Bounds on the spin states of a dimer of corner-sharing t₂g ions with nine electrons

The cluster has six orbitals and nine electrons, with model parameters in eV:
- ion A: orbitals xz, yz and xy at ε = 0, with xz raised by 0.3; U = 5, J = 0.8
- ion B: orbitals xz, yz and xy at ε = −2, with xz raised by 0.3; U = 5, J = 0.8
Each atom has Σ εᵢnᵢ + U Σ nᵢ↑nᵢ↓, plus Kanamori's (U − 5J/2)nᵢnⱼ − 2J Sᵢ·Sⱼ + J(c†ᵢ↑c†ᵢ↓cⱼ↓cⱼ↑ + h.c.) for each pair of its orbitals. The hopping −t Σσ (c†ᵢσ cⱼσ + h.c.) has t = 0.7 for A(xz)–B(xz) and A(yz)–B(yz).

E(S) is this finite model's lowest energy with total spin S, measured from 44.2 eV, the rounded minimum without hopping. Which spin is lowest, and how much of the Hilbert space does a proof need?

Bounds are rounded outwards (lower ones down, upper ones up, after a tiny safety margin that can shift even round values). Unless stated otherwise, differences and percentages come from the printed numbers.

Write n(s) for an atom with n electrons and spin s. The atomic multiplets used below are
- A: 3(3/2) at 8.1; 3(1/2) at 10.446 and 12.154; 4(1) at 19.9 and 20.2; 4(0) at 21.370, 21.5, 21.8 and 24.030; 5(1/2) at 34.3 and 34.6; 6(0) at 51.6
- B: 3(1/2) at 4.446 and 6.154; 4(1) at 11.9; 4(0) at 13.370, 13.5, 13.8 and 16.030; 5(1/2) at 24.3 and 24.6; 6(0) at 39.6

Sort the states of spin S into classes by the multiplet on each atom. If a state's parts have lengths xₖ, then ⟨H⟩ ≥ Σ fₖxₖ² − 2Σ τₖₗxₖxₗ, where fₖ is class k's atomic energy and τₖₗ, for l < k, is the norm of the hopping between two classes. So this comparison matrix's lowest eigenvalue bounds E(S) from below. H also conserves the parity of the electron count in each of {A(xz), B(xz)}, {A(yz), B(yz)}, A(xy) and B(xy), so each parity sector can have its own matrix, and E(S) is at least the least of their bounds. Numerically a lowest state lies in (even, odd, even, even) for S = 1/2 and (odd, odd, odd, even) for S = 3/2. There the matrix has 14 classes for S = 1/2 and four classes for S = 3/2.

class | A B | f | τ to earlier rows, S = 1/2 | τ to earlier rows, S = 3/2 | x² at the bound, S = 1/2 | true weight
1 | 4(1) 5(1/2) | 0 | – | no such state | 0.798 | 0.843
2 | 4(1) 5(1/2) | 19.9 + 24.6 − 44.2 = 0.3 | no such state | – | – | –
3 | 4(1) 5(1/2) | 20.2 + 24.3 − 44.2 = 0.3 | no such state | – | – | –
4 | 4(0) 5(1/2) | 1.6 | – | no such state | 0.030 | 0.013
5 | 4(0) 5(1/2) | 1.77 | – | no such state | 0.025 | 0.019
6 | 5(1/2) 4(1) | 2 | 0.350 to 1, 0.606 to 4, 0.749 to 5 | no such state | 0.053 | 0.047
7 | 4(0) 5(1/2) | 2.2 | – | no such state | 0.002 | 0.00005
8 | 5(1/2) 4(1) | 2.3 | no such state | 0.700 to 2, 0.700 to 3 | – | –
9 | 3(3/2) 6(0) | 3.5 | no such state | 0.700 to 2, 0.700 to 3 | – | –
10 | 5(1/2) 4(0) | 3.6 | 0.606 to 1, 0.350 to 4, 0.432 to 5 | no such state | 0.029 | 0.022
11 | 5(1/2) 4(0) | 3.77 | 0.749 to 1, 0.432 to 4, 0.0829 to 5, 0.170 to 7 | no such state | 0.034 | 0.031
12 | 5(1/2) 4(0) | 4.2 | 0.170 to 5, 0.350 to 7 | no such state | 0.0002 | <10⁻⁵
13 | 4(0) 5(1/2) | 4.43 | 0.417 to 6, 0.241 to 10, 0.149 to 11, 0.306 to 12 | no such state | 0.002 | 0.001
14 | 3(1/2) 6(0) | 5.846 | 0.705 to 1, 0.407 to 4, 0.640 to 5, 0.282 to 7, 0.0338 to 13 | no such state | 0.016 | 0.015
15 | 5(1/2) 4(0) | 6.43 | 0.417 to 1, 0.241 to 4, 0.149 to 5, 0.306 to 7, 0.267 to 13 | no such state | 0.005 | 0.004
16 | 3(1/2) 6(0) | 7.554 | 0.488 to 1, 0.282 to 4, 0.150 to 5, 0.407 to 7, 0.549 to 13 | no such state | 0.005 | 0.004
17 | 6(0) 3(1/2) | 11.846 | 0.705 to 6, 0.407 to 10, 0.640 to 11, 0.282 to 12, 0.0338 to 15 | no such state | 0.0008 | 0.0007
18 | 6(0) 3(1/2) | 13.554 | 0.488 to 6, 0.282 to 10, 0.150 to 11, 0.407 to 12, 0.549 to 15 | no such state | 0.0003 | 0.0002

With their entries unrounded, the matrices' lowest eigenvalues are at least −0.530 and −0.329. Next, keep all states below a cut in f. Alone they give an upper bound. Keeping their coupling to the rest, whose own block is replaced by floors from its comparison matrix, gives a lower bound. For S = 1/2 the cuts keep 9, 33, 56 and 62 of 70 states. The last row is a verified diagonalization, and the others took 0.2 s in all.

method | E(1/2) | E(3/2)
classes by charge alone | ≥ −0.917 | ≥ −0.626
classes by multiplet | ≥ −0.593 | ≥ −0.428
classes by multiplet and parity | ≥ −0.530 | ≥ −0.329
cut at 1 eV | [−0.530, 0.001] | [−0.329, 0.001]
cut at 3 eV | [−0.485, −0.078] | [−0.329, −0.220]
cut at 6 eV | [−0.481, −0.411] | [−0.329, −0.328]
cut at 10 eV | [−0.481, −0.469] | [−0.329, −0.328]
all states | [−0.4810, −0.4809] | [−0.3288, −0.3287]

For S = 1/2 the multiplet bound in the sector shown misses the last row's upper end by 0.0491 eV, or 10% of |E(1/2)|, which measures the gain from hopping. Making the true state's couplings between classes all negative accounts for 100% of the unrounded slack; that part is interference around loops of classes. The ground state is a doublet, and the quartet is 152.1 to 152.3 meV higher. Given its upper bound, the rows down to classes by multiplet already exclude the other spin shown.

With every hopping scaled, the bound by multiplet and parity and a numerical eigenvector give these brackets.

factor | E(1/2) | E(3/2) | width/|E(1/2)|
0.25 | [−0.02886, −0.02862] | [−0.01520, −0.01519] | 0.84%
0.5 | [−0.1198, −0.1160] | [−0.05949, −0.05948] | 3.3%
1.5 | [−1.241, −1.085] | [−0.89264, −0.89263] | 14%
2 | [−2.135, −1.849] | [−1.51092, −1.51091] | 15%